Whole electrons as constraints: HOSi⁺ as the Si–O bond stretches, (8e, 8o)

The model geometry is linear, with these bond lengths in Å: Si–O 1.56; O–H 0.97. From there Si–O is set to r = 1.56, 3.1, 3.9 and 5 Å, the pieces moving rigidly. At each point H is the Coulomb Hamiltonian of 8 electrons in the 8 active orbitals of a ¹A₁ CASSCF/def2-SVP solution, with 7 inner orbitals (4 a₁, 2 b₁, 1 b₂) kept full. This finite model is defined by its integrals in double precision, and its lower bounds say nothing about the continuum.

The active orbitals are rotated to diagonalize their Löwdin population on one side of the bond, A (O and H), assigned to A if that exceeds ½, and made natural within each side. At 5 Å, A has orbitals 1, 2, 3, 4 and 5 of these (C2v labels), where outer means beyond the valence shells:
1 (a₁): O 2sσ
2 (a₁): σ(O–H); O 2p 70%, H 1s 27%
3 (b₂): O 2pπ
4 (a₁): σ*(O–H); H 1s 57%, O 2p 21%, non-valence 14%
5 (a₁): outer O sσ
6 (a₁): Si 3sσ
7 (b₂): Si 3pπ
8 (b₁): Si 3pπ

E(r) is H's lowest singlet eigenvalue, in millihartree (mEh) from −364.067 hartree, and the stretching energy is E(5 Å) − E(1.56 Å). Do the density-matrix lower bounds share out fractions of an electron, and what does it buy to forbid that?

Energy bounds are rounded outwards (lower ones down, upper ones up). The gaps and percentages that follow come from the printed numbers.

⟨H⟩ is linear in the one- and two-electron density matrices (the moments), so its minimum under conditions that every state obeys is a lower bound, here certified in interval arithmetic. The minimizing moments are called the optimum. With annihilators a, occupations n = a†a and their total N, ⟨B†B⟩ ≥ 0 for any linear combination B of monomials aa (D), a†a† (Q) or a†a (G). For aaa (T1) or a†aa (T2), the three-electron terms cancel in ⟨B†B + BB†⟩ ≥ 0. The moments are spin-invariant, and obey the sum rules ⟨X(N − 8)⟩ = ⟨XS_z⟩ = 0 for X = 1 or a†a.

A count K, meaning a sum of occupations with integer coefficients, has integer eigenvalues, so ⟨(K − j)(K − j − 1)⟩ ≥ 0 for every whole j. This cut is linear in the moments. It says that if ⟨K⟩ has the fractional part f, then K's variance is at least f(1 − f), where G only asks for 0.

Full CI gives a numerically exact trial state Ψ, and a stretching energy of 217.376 mEh. Each lower bound below is followed by its gap to the trial energy, as a share of that. N_A counts the active electrons on A, and is listed by its mean and variance (rounded and uncertified). A ! marks a variance that no state could have.
r | E ≤ | N_A in Ψ | E ≥ by DQG | its N_A | E ≥ by DQG+T1+T2 | its N_A
1.56 Å | 0.068 | 4.572, 0.687 | −7.37 (3.4%) | 4.571, 0.671 | −0.145 (0.098%) | 4.572, 0.686
3.1 Å | 201.049 | 5.001, 0.003 | 190.86 (4.7%) | 5.000, 0.004 | 200.924 (0.058%) | 5.001, 0.003
3.9 Å | 211.632 | 5.000, 0.000 | 202.25 (4.3%) | 4.995, 0.000 ! | 211.560 (0.033%) | 5.000, 0.000
5 Å | 217.444 | 5.000, 0.000 | 207.94 (4.4%) | 4.989, 0.000 ! | 217.380 (0.029%) | 5.000, 0.000
So at 5 Å, DQG shares the charge between the sides as no state or mixture of states could. (A's number of orbitals is 5 at 5 Å but 4 at 1.56 Å, which shifts N_A between rows by itself.)

At 5 Å, Ψ has the leading weights |22100210⟩ 0.962, |22100012⟩ 0.021, |20120210⟩ 0.0092, |11111210⟩ 0.0022 (digits are occupations), and the mean occupations 1.99, 1.98, 1.00, 0.02, 0.01, 1.96, 1.00, 0.04. The DQG optimum has 1.99, 1.97, 1.00, 0.03, 0.01, 1.95, 1.00, 0.06. A search over coefficients 0 and ±1 now adds, at first one at a time, cuts that are violated by over 0.001 (n with no arrow counts both spins). Each line describes the optimum under the cuts above it, only the first few are shown, and a sum marked ≈ was taken before rounding. From DQG, each line's cut is the best of up to six tried, except an opening one for N_A.

From DQG, where E ≥ 207.94:
K = N_A = n₁ + n₂ + n₃ + n₄ + n₅ has the mean 4.989 and the variance 0.000, below 0.989×0.011 = 0.011 (in Ψ, 5.000 and 0.000). Imposing ⟨(K − 4)(K − 5)⟩ ≥ 0 gives E ≥ 208.42, with 5.1% of the gap closed.
K = n₃↑ + n₆↑ − n₆↓ has the mean 0.501 and the variance 0.232, below 0.501×0.499 = 0.250 (in Ψ, 0.500 and 0.250). Imposing ⟨K(K − 1)⟩ ≥ 0 gives E ≥ 209.78, with 19% of the gap closed so far.
K = n₁↑ + n₃↓ + n₅↑ + n₈↓ − n₁↓ − n₅↓ − n₈↑ has the mean 0.501 and the variance 0.237, below 0.501×0.499 = 0.250 (in Ψ, 0.500 and 0.259). Imposing ⟨K(K − 1)⟩ ≥ 0 gives E ≥ 210.15, with 23% of the gap closed so far.
K = n₁ + n₂ + n₃ + n₄ + n₅ − n₆↓ − n₇ − n₈ has the mean 2.9776 and the variance 0.0126, below 0.9776×0.0224 = 0.0219 (in Ψ, 2.9785 and 0.0211). Imposing ⟨(K − 2)(K − 3)⟩ ≥ 0 gives E ≥ 210.21, with 24% of the gap closed so far.

At 3.1 Å, the orbitals are 1 [O 2sσ, a₁], 2 [σ(O–H), a₁], 3 [O 2pπ, b₂], 4 [σ*(O–H), a₁], 5 [outer O sσ, a₁], 6 [Si 3sσ, a₁], 7 [Si 3pπ, b₂] and 8 [Si 3pπ, b₁], with the first 5 on A. Ψ has the leading weights |22100210⟩ 0.959, |22100012⟩ 0.021, |20120210⟩ 0.0084, |11111210⟩ 0.0026, and the mean occupations 1.99, 1.98, 1.00, 0.02, 0.01, 1.96, 1.00, 0.04. The DQG optimum has 1.99, 1.97, 1.00, 0.02, 0.01, 1.95, 0.99, 0.06.

From DQG, where E ≥ 190.86:
K = n₃↑ + n₆↑ − n₆↓ has the mean 0.501 and the variance 0.233, below 0.501×0.499 = 0.250 (in Ψ, 0.500 and 0.250). Imposing ⟨K(K − 1)⟩ ≥ 0 gives E ≥ 192.05, with 12% of the gap closed.
K = n₁↑ + n₃↓ + n₅↑ + n₈↓ − n₁↓ − n₅↓ − n₈↑ has the mean 0.501 and the variance 0.239, below 0.501×0.499 = 0.250 (in Ψ, 0.500 and 0.261). Imposing ⟨K(K − 1)⟩ ≥ 0 gives E ≥ 192.31, with 14% of the gap closed so far.
K = n₂↑ + n₃↓ + n₄↑ − n₂↓ − n₄↓ has the mean 0.5008 and the variance 0.2462, below 0.5008×0.4992 = 0.2500 (in Ψ, 0.5003 and 0.2569). Imposing ⟨K(K − 1)⟩ ≥ 0 gives E ≥ 192.38, with 15% of the gap closed so far.
K = n₁ + n₂ + n₄ + n₅ − n₃ − n₆↓ − n₇ − n₈ has the mean 0.9722 and the variance 0.0179, below 0.9722×0.0278 = 0.0270 (in Ψ, 0.9783 and 0.0235). Imposing ⟨K(K − 1)⟩ ≥ 0 gains next to nothing.
K = n₆↑ + n₈↓ − n₁↓ has the mean 0.0088 and the variance 0.0061, below 0.0088×0.9912 = 0.0087 (in Ψ, 0.0039 and 0.0044). Imposing ⟨K(K − 1)⟩ ≥ 0 gives E ≥ 192.49, with 16% of the gap closed so far.

The lower bounds after up to 64 such cuts each (at most 12 a round), with the share of each gap that the cut for N_A alone closes, and that all of them close (– if the search found none violated by over 0.001 at the start, or there was no gap):
r | DQG and cuts | N_A alone | all cuts | DQG+T1+T2 and cuts | N_A alone | all cuts
1.56 Å | −7.32 (3.4%) | – | 0.7% | −0.145 (0.098%) | – | –
3.1 Å | 192.79 (3.8%) | – | 19% | 200.924 (0.058%) | – | –
3.9 Å | 204.71 (3.2%) | 1.7% (E ≥ 202.41) | 26% | 211.560 (0.033%) | – | –
5 Å | 210.81 (3.1%) | 5.1% (E ≥ 208.42) | 30% | 217.380 (0.029%) | – | –

At 5 Å, DQG with cuts (15 s, the whole search included) is still looser than DQG+T1+T2 without (4.4 s). In this orbital space the stretching energy is at least 207.94 − 0.068 = 207.872 mEh by DQG, and at least 217.380 − 0.068 = 217.312 by DQG+T1+T2.